Density-matrix bounds for triplet HBSi as the B–Si bond stretches, (6e, 7o)

The model geometry, chosen for the triplet, is linear, with these bond lengths in Å: B–Si 1.88; B–H 1.20. From there B–Si is set to r = 1.6, 1.88, 2.3, 2.7, 3.2, 3.8 and 4.7 Å, the pieces moving rigidly. At each point H is the Coulomb Hamiltonian of 6 electrons in the 7 natural orbitals of a ³A₂ CASSCF/cc-pVDZ solution, with 7 inner orbitals (5 a₁, 1 b₁, 1 b₂) kept full. This finite model is defined by its integrals in double precision, and its lower bounds say nothing about the continuum.

Orbitals at 1.88 Å (C2v labels; main atomic weights):
1 (a₁): σ(B–Si); Si 3s 40%, B 2s 26%, B 2p 23%
2 (a₁): σ on Si; Si 3s 45%, Si 3p 44%
3 (b₁), 4 (b₂): π(B–Si); Si 3p 54%, B 2p 45%
5 (b₁), 6 (b₂): π*(B–Si); B 2p 44%, Si 3p 43%, non-valence 13%
7 (a₁): σ*(B–Si); Si 3p 44%, B 2s 26%

E(r) is H's lowest triplet eigenvalue, in millihartree (mEh) from −314.085 hartree. The correlation energy will mean its depth below Φ, the high-spin determinant of these orbitals with most weight in that state. How do the lower bounds hold up along this path, and what do they prove about its shape?

Energy bounds are rounded outwards (lower ones down, upper ones up). The gaps and percentages that follow come from the printed numbers, and are rounded up where marked ≤.

⟨H⟩ is linear in the one- and two-electron density matrices (the moments), so its minimum under conditions that every state obeys is a lower bound, here certified in interval arithmetic. The minimizing moments are called the optimum. With annihilators a, occupations n = a†a and their total N, ⟨B†B⟩ ≥ 0 for any linear combination B of monomials aa (D), a†a† (Q) or a†a (G). For aaa (T1) or a†aa (T2), the three-electron terms cancel in ⟨B†B + BB†⟩ ≥ 0. With S_z = S = 1, the sum rules are ⟨X(N↑ − 4)⟩ = ⟨X(N↓ − 2)⟩ = ⟨XS₊⟩ = 0 for X = 1 or a†a.

Full CI gives the trial state Ψ (³A₂), which is numerically exact, so the gaps below are the lower bounds' own slack.
r | natural occupations | weight of Φ | correlation energy | E ≤
1.6 Å | 1.98 1.93 1.00 1.00 0.04 0.04 0.02 | 0.95 | 47.9 | −1.122
1.88 Å | 1.98 1.93 0.99 0.99 0.04 0.04 0.03 | 0.94 | 53.1 | −53.007
2.3 Å | 1.97 1.91 0.97 0.97 0.06 0.06 0.06 | 0.91 | 65.3 | −19.164
2.7 Å | 1.97 1.87 0.97 0.97 0.08 0.07 0.07 | 0.89 | 65.8 | 27.008
3.2 Å | 1.96 1.87 1.00 1.00 0.06 0.06 0.04 | 0.91 | 50.7 | 50.873
3.8 Å | 1.96 1.86 1.00 1.00 0.07 0.07 0.04 | 0.91 | 51.8 | 57.039
4.7 Å | 1.96 1.86 1.00 1.00 0.07 0.07 0.04 | 0.91 | 52.6 | 59.811

Lower bounds, with each gap as a share of the correlation energy:
r | DQ | DQG | DQG+T1 | DQG+T1+T2
1.6 Å | −209 (434%) | −8.21 (15%) | −3.53 (5.0%) | −1.223 (0.21%)
1.88 Å | −292 (450%) | −61.40 (16%) | −55.87 (5.4%) | −53.168 (0.30%)
2.3 Å | −348 (504%) | −29.90 (16%) | −23.75 (7.0%) | −19.711 (0.84%)
2.7 Å | −378 (616%) | 14.92 (18%) | 21.45 (8.4%) | 26.281 (1.1%)
3.2 Å | −421 (931%) | 47.56 (6.5%) | 49.776 (2.2%) | 50.812 (0.12%)
3.8 Å | −491 (1058%) | 56.475 (1.1%) | 56.848 (0.37%) | 57.032 (0.014%)
4.7 Å | −544 (1148%) | 59.633 (0.34%) | 59.763 (0.091%) | 59.809 (≤ 0.0039%)
mean seconds | 0.2 | 0.4 | 0.8 | 5.1

Next is the DQG optimum, uncertified. An eigenvalue is the least value of a condition's mean square over B with coefficients of norm 1 (– if above −10⁻⁵).
r | DQG gap | largest difference from Ψ's occupations | T1 eigenvalue | T2 eigenvalue | gap closed by T1
1.6 Å | 7.088 | 0.034 | −0.0092 | −0.015 | 66%
1.88 Å | 8.393 | 0.032 | −0.015 | −0.022 | 66%
2.3 Å | 10.736 | 0.032 | −0.017 | −0.025 | 57%
2.7 Å | 12.088 | 0.028 | −0.024 | −0.033 | 54%
3.2 Å | 3.313 | 0.012 | −0.0078 | −0.017 | 67%
3.8 Å | 0.564 | 0.0019 | −0.0066 | −0.014 | 66%
4.7 Å | 0.178 | 0.0011 | −0.013 | −0.024 | 73%

At 1.88 Å, Ψ has the leading weights |2211000⟩ 0.936, |2011200⟩ 0.0083, |2011020⟩ 0.0083 (digits are occupations of that point's natural orbitals, in order). The DQG optimum violates T1, for example on orbitals 1 [σ(B–Si)], 2 [σ on Si], 3, 4 [π(B–Si)] and 5, 6 [π*(B–Si)]. Take B₁ = a₄↑a₃↑a₁↓, B₂ = a₆↑a₅↑a₂↓ and B₃ = a₆↑a₅↑a₁↓, with {B₁†, B₂} = 0 (braces are anticommutators).
rounded mean of | Ψ | DQG
{B₁†, B₁} = n₁↓n₃↑n₄↑ + (1−n₁↓)(1−n₃↑)(1−n₄↑) = 1 − n₁↓ − n₃↑ − n₄↑ + n₁↓n₃↑ + n₁↓n₄↑ + n₃↑n₄↑ | 0.964 | 0.958
{B₂†, B₂} = n₂↓n₅↑n₆↑ + (1−n₂↓)(1−n₅↑)(1−n₆↑) | 0.015 | 0.025
{B₃†, B₃} = n₁↓n₅↑n₆↑ + (1−n₁↓)(1−n₅↑)(1−n₆↑) | 0.012 | 0.009
{B₁†, B₃} = [n₁↓ + (1−n₁↓)]a†₃↑a†₄↑a₆↑a₅↑ = a†₃↑a†₄↑a₆↑a₅↑ | 0.086 | 0.104
{B₂†, B₃} = [n₅↑n₆↑ − (1−n₅↑)(1−n₆↑)]a†₂↓a₁↓ = −(1 − n₅↑ − n₆↑)a†₂↓a₁↓ | 0.001 | 0.014
For B = B₁ + 3B₂ − 6B₃, the last column gives ⟨B†B + BB†⟩ = 0.958 + 9×0.025 + 36×0.009 − 12×0.104 − 36×0.014 = −0.245, against 0.463 in Ψ. Alone, this 3×3 block gives E ≥ −61.28, closing 1.4% of the gap.

That optimum also violates T2, for example on orbitals 1 [σ(B–Si)], 2 [σ on Si] and 7 [σ*(B–Si)]. Take B₁ = a†₇↑a₂↓a₁↓ and B₂ = a†₂↑a₇↓a₁↓.
rounded mean of | Ψ | DQG
{B₁†, B₁} = n₁↓n₂↓(1−n₇↑) + (1−n₁↓)(1−n₂↓)n₇↑ = n₇↑ + n₁↓n₂↓ − n₁↓n₇↑ − n₂↓n₇↑ | 0.944 | 0.929
{B₂†, B₂} = n₁↓(1−n₂↑)n₇↓ + (1−n₁↓)n₂↑(1−n₇↓) | 0.007 | 0.000
{B₁†, B₂} = −[n₁↓ + (1−n₁↓)]a†₂↑a†₂↓a₇↓a₇↑ = −a†₂↑a†₂↓a₇↓a₇↑ | 0.057 | 0.064
In the last column B₂ has a mean square of about zero, which by Cauchy–Schwarz leaves no room for such a cross term. For B = B₁ − 10B₂, ⟨B†B + BB†⟩ = 0.929 + 100×0.000 − 20×0.064 = −0.351, against 0.504 in Ψ. Alone, this 2×2 block gives E ≥ −61.31, closing 1.1% of the gap.

At 2.7 Å, where the DQG gap is largest in mEh, Ψ has the leading weights |2211000⟩ 0.889, |2101110⟩ 0.022, |2110101⟩ 0.022. The DQG optimum violates T1, for example on orbitals 2 [σ(B–Si)], 3, 4 [π(B–Si)] and 6, 7 [π*(B–Si)]. Take B₁ = a₄↑a₃↑a₂↑ and B₂ = a₇↑a₆↑a₂↑.
rounded mean of | Ψ | DQG
{B₁†, B₁} = n₂↑n₃↑n₄↑ + (1−n₂↑)(1−n₃↑)(1−n₄↑) = 1 − n₂↑ − n₃↑ − n₄↑ + n₂↑n₃↑ + n₂↑n₄↑ + n₃↑n₄↑ | 0.902 | 0.894
{B₂†, B₂} = n₂↑n₆↑n₇↑ + (1−n₂↑)(1−n₆↑)(1−n₇↑) | 0.017 | 0.012
{B₁†, B₂} = [n₂↑ + (1−n₂↑)]a†₃↑a†₄↑a₇↑a₆↑ = a†₃↑a†₄↑a₇↑a₆↑ | 0.089 | 0.127
In the last column the cross term's size exceeds the Cauchy–Schwarz limit √(0.894×0.012) = 0.104. For B = B₁ − 6B₂, ⟨B†B + BB†⟩ = 0.894 + 36×0.012 − 12×0.127 = −0.198, against 0.446 in Ψ. Alone, this 2×2 block gives E ≥ 14.97, closing 0.4% of the gap.

That optimum also violates T2, for example on orbitals 1 [Si 3sσ], 2 [σ(B–Si)] and 5 [σ*(B–Si)]. Take B₁ = a†₅↑a₂↓a₁↓ and B₂ = a†₂↑a₅↓a₁↓.
rounded mean of | Ψ | DQG
{B₁†, B₁} = n₁↓n₂↓(1−n₅↑) + (1−n₁↓)(1−n₂↓)n₅↑ = n₅↑ + n₁↓n₂↓ − n₁↓n₅↑ − n₂↓n₅↑ | 0.897 | 0.904
{B₂†, B₂} = n₁↓(1−n₂↑)n₅↓ + (1−n₁↓)n₂↑(1−n₅↓) | 0.015 | 0.006
{B₁†, B₂} = −[n₁↓ + (1−n₁↓)]a†₂↑a†₂↓a₅↓a₅↑ = −a†₂↑a†₂↓a₅↓a₅↑ | 0.082 | 0.102
In the last column the cross term's size exceeds the Cauchy–Schwarz limit √(0.904×0.006) = 0.074. For B = B₁ − 7B₂, ⟨B†B + BB†⟩ = 0.904 + 49×0.006 − 14×0.102 = −0.230, against 0.484 in Ψ. Alone, this 2×2 block gives E ≥ 14.95, closing 0.2% of the gap.

At 4.7 Å, Ψ has the leading weights |2211000⟩ 0.906, |2011200⟩ 0.035, |2011020⟩ 0.035. The DQG optimum violates T1, for example on orbitals 2 [σ on B], 5, 6 [B 2pπ] and 7 [Si 3p]. Take B₁ = a₇↑a₅↓a₅↑, B₂ = a₇↑a₆↓a₆↑ and B₃ = a₇↑a₂↓a₂↑.
rounded mean of | Ψ | DQG
{B₁†, B₁} = n₅↑n₅↓n₇↑ + (1−n₅↑)(1−n₅↓)(1−n₇↑) = 1 − n₅↑ − n₅↓ − n₇↑ + n₅↑n₅↓ + n₅↑n₇↑ + n₅↓n₇↑ | 0.942 | 0.967
{B₂†, B₂} = n₆↑n₆↓n₇↑ + (1−n₆↑)(1−n₆↓)(1−n₇↑) | 0.942 | 0.953
{B₃†, B₃} = n₂↑n₂↓n₇↑ + (1−n₂↑)(1−n₂↓)(1−n₇↑) | 0.092 | 0.053
{B₁†, B₂} = [n₇↑ + (1−n₇↑)]a†₅↑a†₅↓a₆↓a₆↑ = a†₅↑a†₅↓a₆↓a₆↑ | 0.036 | 0.036
{B₁†, B₃} = [n₇↑ + (1−n₇↑)]a†₅↑a†₅↓a₂↓a₂↑ = a†₅↑a†₅↓a₂↓a₂↑ | −0.182 | −0.182
{B₂†, B₃} = [n₇↑ + (1−n₇↑)]a†₆↑a†₆↓a₂↓a₂↑ = a†₆↑a†₆↓a₂↓a₂↑ | −0.182 | −0.182
For B = B₁ + B₂ + 5B₃, the last column gives ⟨B†B + BB†⟩ = 0.967 + 0.953 + 25×0.053 + 2×0.036 − 10×0.182 − 10×0.182 = −0.323, against 0.616 in Ψ. Alone, this 3×3 block, the better of two tried, gives E ≥ 59.648, closing 8.4% of the gap.

One point's lower bound and another's upper bound enclose E(4.7 Å) − E(1.88 Å), which the trial energies put at 112.818.
conditions | at least | at most | width over that
DQG | 59.633 − (−53.007) = 112.64 | 59.811 − (−61.40) = 121.211 | 7.6%
DQG+T1 | 59.763 − (−53.007) = 112.77 | 59.811 − (−55.87) = 115.681 | 2.6%
DQG+T1+T2 | 59.809 − (−53.007) = 112.816 | 59.811 − (−53.168) = 112.979 | 0.14%
DQG proves that 1.88 Å is the lowest of these points in this orbital space, whereas DQ cannot rule out 1.6 Å, 2.3 Å, 2.7 Å, 3.2 Å, 3.8 Å or 4.7 Å.